Temple and Lehmann bounds for the Hellmann pseudopotential in the p wave

In the continuum in three dimensions, H = −½∇² + V(r) in atomic units, with V(r) = −1/r + 0.5e^(−0.5r)/r. Bound the lowest level E with ℓ = 1, using N-term polynomials in r times r² e^(−0.4r) or in r² times r² e^(−0.03r²) as reduced radial functions. Errors are relative to the binding energy.

Bounds are rounded outwards (lower ones down, upper ones up), and Temple's parameter ρ is rounded down. Errors and the gap come from the printed numbers; errors marked "under" are worst cases, rounded up.

Temple's bound, E ≥ ⟨H⟩ − σ²/(ρ − ⟨H⟩) with σ² = ⟨H²⟩ − ⟨H⟩², follows from (H − E)(H − ρ) ≥ 0. It needs a ρ above ⟨H⟩ and no higher than the rest of this sector's spectrum. Interval arithmetic shows V ≥ −0.00272 − 0.97/r. That Coulomb potential, a constant plus ½[−b/r] with b = 1.94, adds ½[−b²/(2n + 4)²] to that constant for n nodes. It therefore has its second level at −0.00272 + ½[−(1.94/6)²] ≈ −0.05499, so take ρ = −0.055. For reference, node counting gives −0.106012625 < E < −0.106012623. The tables give the N-term Ritz upper bound, that state's variance and Temple bound, and Lehmann's lower bound. Brackets give errors from the middle of the node count's interval.

For u = r² e^(−0.4r), Hu/u = −0.2/r − 0.08 + 0.5e^(−0.5r)/r. ⟨1/r⟩ = 1/5 = 0.2 and ⟨e^(−0.5r)/r⟩ = 4096/142805 ≈ 0.0286825, so ⟨H⟩ ≈ −0.105659. The square is 0.04/r² + 0.032/r + 0.0064 − 0.2e^(−0.5r)/r² − 0.08e^(−0.5r)/r + 0.25e^(−r)/r², so ⟨H²⟩ ≈ 0.0021333 + 0.0064000 + 0.0064000 − 0.0024858 − 0.0022946 + 0.0011706 ≈ 0.0113235 and σ² ≈ 0.0001597. Temple subtracts 0.0001597/0.05066 ≈ 0.003152.
With u normalized and ru added, the matrices of 1, H and H² are S ≈ [[1, 6.25], [6.25, 46.875]], H ≈ [[−0.105659, −0.655873], [−0.655873, −4.33028]] and G ≈ [[0.0113235, 0.0677949], [0.0677949, 0.4508]]. From the unrounded entries, Ritz's equation is λ² + 0.1388316λ + 0.003502415 ≈ 0. Lehmann's bound, the best Temple bound in the span, is the root below ρ of det(G − ρH − λ(H − ρS)), here λ² − 0.07250861λ − 0.01914982 ≈ 0.
N | Ritz | its σ² | its Temple bound | Lehmann
1 | −0.10565 (0.34%) | 0.000160 | −0.1089 (2.7%) | −0.1089 (2.7%)
2 | −0.10569 (0.30%) | 0.000197 | −0.1096 (3.4%) | −0.10680 (0.74%)
3 | −0.105930 (0.078%) | 0.0000578 | −0.1071 (1.0%) | −0.10636 (0.33%)
4 | −0.106000 (0.012%) | 9.87×10⁻⁶ | −0.10620 (0.18%) | −0.106068 (0.052%)
6 | −0.106012518 (0.00010%) | 4.96×10⁻⁸ | −0.10601350 (0.00083%) | −0.10601296 (0.00032%)
8 | −0.1060126193 (under 6×10⁻⁶%) | 2.05×10⁻⁸ | −0.10601303 (0.00038%) | −0.10601278 (0.00015%)
At N = 8 (60 ms), the Ritz state's innermost 1% of probability carries 89% of σ², and its outermost 1% carries under 1%. The node count's ρ = −0.0503 would take Lehmann's bound to −0.10601277 (0.00014%).

For u = r² e^(−0.03r²), Hu/u = −1/r + 0.15 − 0.0018r² + 0.5e^(−0.5r)/r. ⟨1/r⟩ = 2√6/(15√π) ≈ 0.1842635, ⟨r²⟩ = 125/3 ≈ 41.66667 and ⟨e^(−0.5r)/r⟩ ≈ 0.01866451, so ⟨H⟩ ≈ −0.0999313. The square is 1/r² − 0.3/r + 0.0225 + 0.0036r − 0.00054r² + 0.00000324r⁴ − e^(−0.5r)/r² + 0.15e^(−0.5r)/r − 0.0018r e^(−0.5r) + 0.25e^(−r)/r², so ⟨H²⟩ ≈ 0.04000000 − 0.05527906 + 0.02250000 + 0.02211163 − 0.02250000 + 0.00787500 − 0.00598259 + 0.00279968 − 0.00058140 + 0.00039944 ≈ 0.0113427 and σ² ≈ 0.0013564. Temple subtracts 0.0013564/0.044931 ≈ 0.03019.
Adding r²u gives S ≈ [[1, 41.6667], [41.6667, 2430.56]], H ≈ [[−0.0999313, −4.10562], [−4.10562, −182.668]] and G ≈ [[0.0113427, 0.448018], [0.448018, 19.9434]]. From the unrounded entries, Ritz's equation is λ² + 0.120127λ + 0.00201329 ≈ 0. Lehmann's is λ² + 0.0689222λ − 0.00778771 ≈ 0.
N | Ritz | its σ² | its Temple bound | Lehmann
1 | −0.0999 (5.8%) | 0.00136 | −0.131 (24%) | −0.131 (24%)
2 | −0.0999 (5.8%) | 0.00139 | −0.131 (24%) | −0.130 (23%)
3 | −0.1041 (1.8%) | 0.000867 | −0.122 (15%) | −0.117 (10%)
4 | −0.1044 (1.5%) | 0.000828 | −0.122 (15%) | −0.117 (10%)
6 | −0.10534 (0.63%) | 0.000572 | −0.117 (10%) | −0.1128 (6.4%)
8 | −0.10566 (0.33%) | 0.000424 | −0.1141 (7.6%) | −0.1110 (4.7%)
At N = 8 (1.8 s), the Ritz state's innermost 1% of probability carries 68% of σ², and its outermost 1% carries 2%.

With ρ = −0.055, the tables give at best −0.10601278 ≤ E ≤ −0.1060126193, a gap of 0.00015%.